Contact forces on a line: energy bounds for AAAABBB with masses 1 : 1

Particles on a continuous line, at zero total momentum, have H = Σpᵢ²/2mᵢ − Σgᵢⱼ δ(xᵢ − xⱼ), with ħ = 1, masses m_A = 1 and m_B = 1, and couplings g_AA = 2, g_AB = 1 and g_BB = −1. Like particles are bosons. Bound the bottom E of the spectrum of AAAABBB, and test its stability.

Bounds given as decimals are rounded outwards (lower ones down, upper ones up), and decimal values of ε down. Percentages come from the printed numbers.

Pairs. If the kinetic energy is shared out as Σaᵢⱼpᵢⱼ², with pᵢⱼ conjugate to xᵢ − xⱼ, each attractive pair contributes at least −g²/4a. With μ the reduced mass, the naive a = 1/(12μ) drops the pairs' overall motion, and Hall and Post's a = (mᵢ + mⱼ)/(2μΣm) does not. Their optimized version also mixes spectators' momenta into each pᵢⱼ (particles are numbered alphabetically). Percentages are gaps to the best upper bound, relative to its size.
The attractive pairs AA and AB get a = (1/6, 1/6) and E ≥ 6 × (−6) + 12 × (−3/2) = −54 (209%), or a = (2/7, 2/7) and E ≥ 6 × (−7/2) + 12 × (−7/8) = −63/2 (80%). With p₁₂ = (p₁ − p₂)/2 and p₁₅ = (p₁ − p₅)/2 + (37/202)(p₂ + p₃ + p₄) + (19/101)(p₆ + p₇), the shares can be a = (0.4206, 0.2636), rounded down, and E ≥ −25.65 (47%).

Orderings. Cut space into the orderings of the particles, and split each contact's g into shares y and y′ for the two orderings that meet there. In one ordering, give the particles numbers u that step up by y from left to right. Completing the squares |∂ᵢΨ + 2mᵢuᵢΨ|², with Σmu shifted to 0, absorbs those shares and leaves the energy ε = −2[Σmu² − (Σmu)²/Σm], so E ≥ min ε. One choice is y = g/2. Another is Barta's, 2mᵢuᵢ = −∂ᵢ ln ψ for ψ = exp(−Σκᵢⱼ|xᵢ − xⱼ|) with κ = μg, and then ε is ψ's local energy. Mirror images are counted together.
Here κ = 1 (AA), 1/2 (AB) and −1/2 (BB).
ordering | ε for y = g/2 | 2mu from ψ | its ε
AAAABBB | −131/7 | −9/2, −5/2, −1/2, 3/2, 3, 2, 1 | −43/2
AAABABB | −131/7 | −9/2, −5/2, −1/2, 2, 5/2, 2, 1 | −21
AAABBAB | −89/7 | −9/2, −5/2, −1/2, 2, 1, 7/2, 1 | −45/2
AAABBBA | −59/7 | −9/2, −5/2, −1/2, 2, 1, 0, 9/2 | −26
AABAABB | −19 | −9/2, −5/2, 1, 1/2, 5/2, 2, 1 | −39/2
AABABAB | −122/7 | −9/2, −5/2, 1, 1/2, 1, 7/2, 1 | −21
AABABBA | −68/7 | −9/2, −5/2, 1, 1/2, 1, 0, 9/2 | −49/2
AABBAAB | −12 | −9/2, −5/2, 1, 0, 3/2, 7/2, 1 | −43/2
AABBABA | −54/7 | −9/2, −5/2, 1, 0, 3/2, 0, 9/2 | −25
AABBBAA | −5 | −9/2, −5/2, 1, 0, −1, 5/2, 9/2 | −55/2
ABAAABB | −159/7 | −9/2, 0, −3/2, 1/2, 5/2, 2, 1 | −17
ABAABAB | −146/7 | −9/2, 0, −3/2, 1/2, 1, 7/2, 1 | −37/2
ABAABBA | −12 | −9/2, 0, −3/2, 1/2, 1, 0, 9/2 | −22
ABABAAB | −138/7 | −9/2, 0, −3/2, 0, 3/2, 7/2, 1 | −19
ABABABA | −14 | −9/2, 0, −3/2, 0, 3/2, 0, 9/2 | −45/2
ABBAAAB | −124/7 | −9/2, 0, −1, −1/2, 3/2, 7/2, 1 | −37/2
BAAAABB | −209/7 | −1, −7/2, −3/2, 1/2, 5/2, 2, 1 | −27/2
BAAABAB | −194/7 | −1, −7/2, −3/2, 1/2, 1, 7/2, 1 | −15
BAABAAB | −26 | −1, −7/2, −3/2, 0, 3/2, 7/2, 1 | −31/2
Halving is limited by BAAAABB, where u = (0, 1/2, 3/2, 5/2, 7/2, 4, 7/2) and E ≥ −2[197/4 − (31/2)²/7] = −209/7 (71%). Barta's choice is limited by AABBBAA, and gives E ≥ −55/2 (57%).

Best shares. Maximizing min ε, with y + y′ ≥ g at each contact, is a convex problem, whose solution is rounded here. The last column compares its multipliers with the orderings' probabilities in the best one-term trial state, each rounded so that they add up to 1.
ordering | y | ε | probability
AAAABBB | 1, 1, 1, 0.4, −0.5, −0.5 | −17.72 | 0.074 / 0.051
AAABABB | 1, 1, 0.73, 0.6, −0.19, −0.5 | −17.83 | 0.065 / 0.050
AAABBAB | 1, 1, 0.85, −0.5, 1.19, −0.69 | −17.78 | 0.045 / 0.038
AAABBBA | 1, 1, 0.96, −0.5, −0.5, 1.69 | −17.72 | 0.021 / 0.016
AABAABB | 1, 1.09, 0.27, 1, −0.16, −0.5 | −17.70 | 0.068 / 0.056
AABABAB | 1, 1.19, 0.15, 0.14, 1.16, −0.71 | −17.78 | 0.048 / 0.042
AABABBA | 1, 1.28, 0.04, 0.3, −0.5, 1.71 | −17.85 | 0.023 / 0.017
AABBAAB | 1, 1.24, −0.5, 0.86, 1, −0.68 | −17.79 | 0.044 / 0.040
AABBABA | 1, 1.33, −0.5, 0.7, −0.36, 1.68 | −17.72 | 0.021 / 0.016
AABBBAA | 1, 1.36, −0.5, −0.5, 1.36, 1 | −17.80 | 0.008 / 0.006
ABAAABB | 1.48, −0.09, 1, 1, −0.12, −0.5 | −17.73 | 0.080 / 0.075
ABAABAB | 1.56, −0.19, 1, 0.21, 1.12, −0.7 | −17.82 | 0.058 / 0.057
ABAABBA | 1.63, −0.28, 1, 0.36, −0.5, 1.7 | −17.75 | 0.028 / 0.023
ABABAAB | 1.6, −0.24, 0.53, 0.79, 1, −0.67 | −17.76 | 0.054 / 0.053
ABABABA | 1.67, −0.33, 0.64, 0.64, −0.33, 1.67 | −17.71 | 0.013 / 0.011
ABBAAAB | 1.63, −0.5, 0.47, 1, 1, −0.63 | −17.77 | 0.056 / 0.057
BAAAABB | −0.48, 1, 1, 1, −0.02, −0.5 | −17.79 | 0.138 / 0.185
BAAABAB | −0.56, 1, 1, 0.32, 1.02, −0.63 | −17.73 | 0.106 / 0.141
BAABAAB | −0.6, 1, 0.68, 0.68, 1, −0.6 | −17.81 | 0.050 / 0.066
So E ≥ −17.85, and with six decimals in y, E ≥ −17.77 (1.7%, 0.2 s).

Upper bounds. The state exp(−Σ c × gap between neighbours) is continuous if each rate c depends only on the two groups that the gap separates, and an ordering then has weight Π1/c, as does its mirror image.
Barta's ψ has c = 9/2 (A|AAABBB), 1 (B|AAAABB), 7 (AA|AABBB), 9/2 (AB|AAABB), 3 (BB|AAAAB), 15/2 (AAA|ABBB), 6 (AAB|AABB), 11/2 (ABB|AAAB) and 6 (BBB|AAAA), and the weighted mean of its ε gives E ≤ −16.60. Rates (4.2, 1.7, 6.7, 5, 3.8, 7.2, 6.5, 6.1, 6) give −17.39, and a sum of six such terms gives −17.47 (7.6 s).

Result. The same method bounds the fragments, whose energies are the break-up thresholds. For the whole cluster, −17.77 ≤ E ≤ −17.47. The thresholds obey E(AAAABB) ≥ −15.86, E(AAAAB) + E(BB) ≥ −13.30, E(AAAA) + E(BBB) ≥ −10.00 and E(AAABBB) ≥ −8.24, and the rest are no lower than the last, so AAAABBB is stable by at least 1.6.